⁸⁷Tc in the g9/2–d5/2 shell model with a surface delta force, spin 1/2

⁸⁷Tc is modelled as three protons and four neutrons outside an inert ⁸⁰Zr core, in the finite basis of the orbits 0g9/2 and 1d5/2 at ε = 0 and 3 MeV. They interact only through the surface delta force −4πA δ(Ω₁₂), with all radial integrals set to 1 and A = 0.2 MeV for pairs of isospin 0 and 0.3 MeV for isospin 1. Bound E, the lowest of the 1,633 levels with spin I = 1/2.

Bounds are rounded outwards (lower ones down, upper ones up). Gaps come from the printed numbers, and each set of other percentages is rounded to sum to 100%, counting any unlisted rest.

Diagonal elements of the interaction V, in MeV:
g9/2–g9/2, J = 0…9: −1.50, −0.52, −0.36, −0.22, −0.19, −0.18, −0.11, −0.20, −0.06, −0.36
g9/2–d5/2, J = 2…7: −0.38, −0.33, −0.04, −0.35, −0.01, −0.63 (T = 0) and −0.86, 0, −0.31, 0, −0.15, 0 (T = 1)
d5/2–d5/2, J = 0…5: −0.90, −0.33, −0.21, −0.18, −0.09, −0.29
Between J = 0 pairs in g9/2, d5/2, V ≈ [−1.50, −1.16; −1.16, −0.90].

Average over all determinants of protons (g9/2)³, neutrons (g9/2)⁴. Pair counts times means of the unrounded V, isospin 0 then 1, are 6.6·(−0.2727) + 14.4·(−0.1667) for g9/2–g9/2. With Σε = 0, this centroid, taken without regard to spin, is −4.20.

H is the sum over 21 pairs of V + (ε₁ + ε₂)/6, whose lowest eigenvalues, with their (J, T), are at least −2.111 (0, 1), −1.050 (2, 1), −0.642 (1, 0) and −0.519 (7, 0). So E ≥ 21·(−2.111) ≥ −44.34. By Sasaki's bound one pair state holds at most (7 − 1)/2 = 3 pairs, so filling the multiplets gives E ≥ 9·(−2.111) + 12·(−1.050) ≥ −31.60.

Minimizing ⟨H⟩ over two-body density matrices that obey necessary conditions gives a lower bound. Coupled to good angular momentum, the matrix has 44 entries, with ⟨I²⟩ = 3/4 and ⟨T²⟩ ≥ 3/4. D, Q and G require ⟨O†O⟩ ≥ 0 for O = aa, a†a† and a†a, and T1 and T2 require ⟨O†O + OO†⟩ ≥ 0 for a†a†a† and a†a†a, in blocks labelled by the rank and isospin of O. Where a row's optimum clearly violates a block not yet imposed, one is named.
conditions | blocks, largest size | E ≥ | gap | violated eigenvalue | time
D | 16, 3 | −28.29 | 719% | G(1, 0): −0.60 | 30 ms
DQ | 32, 3 | −28.29 | 719% | G(1, 0): −0.60 | 50 ms
DG | 36, 4 | −11.92 | 163% | T2(7/2, 1/2): −0.066 | 70 ms
DQG | 52, 4 | −11.92 | 163% | T2(7/2, 1/2): −0.066 | 0.1 s
+T1 | 76, 16 | −11.92 | 163% | T2(7/2, 1/2): −0.066 | 0.2 s
+T2 | 103, 50 | −10.54 | 116% | – | 0.9 s
From above, diagonalization (65,760 states, 58 s) gives −7.14. So −10.54 ≤ E ≤ −7.14 MeV, with the lower bound from the +T2 row, whose own certificate isn't printed. Gaps to that upper bound are shares of 2.94 MeV, the trial state's gain below the centroid.

In the trial state, the DQG certificate's squares make up its gap of 4.78 MeV (G 73%, D 27%). Of its 20 G blocks, these matter most. Listed, from unrounded values, are the lowest eigenvalue at the DQ optimum, the MeV lost if the block is dropped, its squares' value in the trial state, and the main transitions in its leading square.
block | eigenvalue | loss | value | transitions
(3, 0) | −0.60 | 1.0 | 0.61 | 45% d5/2→g9/2, 29% g9/2→g9/2, 18% d5/2→d5/2
(7, 0) | −0.57 | 0.96 | 0.95 | 68% d5/2→g9/2, 17% g9/2→g9/2, 15% g9/2→d5/2
(5, 0) | −0.60 | 0.57 | 0.72 | 47% d5/2→g9/2, 27% d5/2→d5/2, 16% g9/2→g9/2
(9, 0) | −0.53 | 0.39 | 0.69 | 100% g9/2→g9/2
(1, 0) | −0.60 | 0.072 | 0.05 | 54% g9/2→g9/2, 46% d5/2→d5/2
(2, 1) | −0.07 | 0.067 | 0.17 | 85% d5/2→g9/2, 10% d5/2→d5/2, 5% g9/2→g9/2
(0, 1) | −0.16 | 0.053 | 0.18 | 75% d5/2→d5/2, 25% g9/2→g9/2
(2, 0) | −0.57 | 0.053 | 0.11 | 78% d5/2→g9/2, 18% g9/2→d5/2

The orbits' occupations (uncertified), and the number of pairs in the fullest J = 0 isotriplet:
optimum | g9/2 | d5/2 | pairs
DQ | 5.57 | 1.43 | 12.42
DQG | 6.11 | 0.89 | 3.18
+T1 | 6.11 | 0.89 | 3.18
+T2 | 6.46 | 0.54 | 2.52
diagonalization | 6.61 | 0.39 | 1.13

With ⟨H⟩ ≤ −7.14 added, the last rung proves that the lowest state has, on average, 4.49 to 7.00 nucleons in g9/2 and 0.00 to 2.51 in d5/2.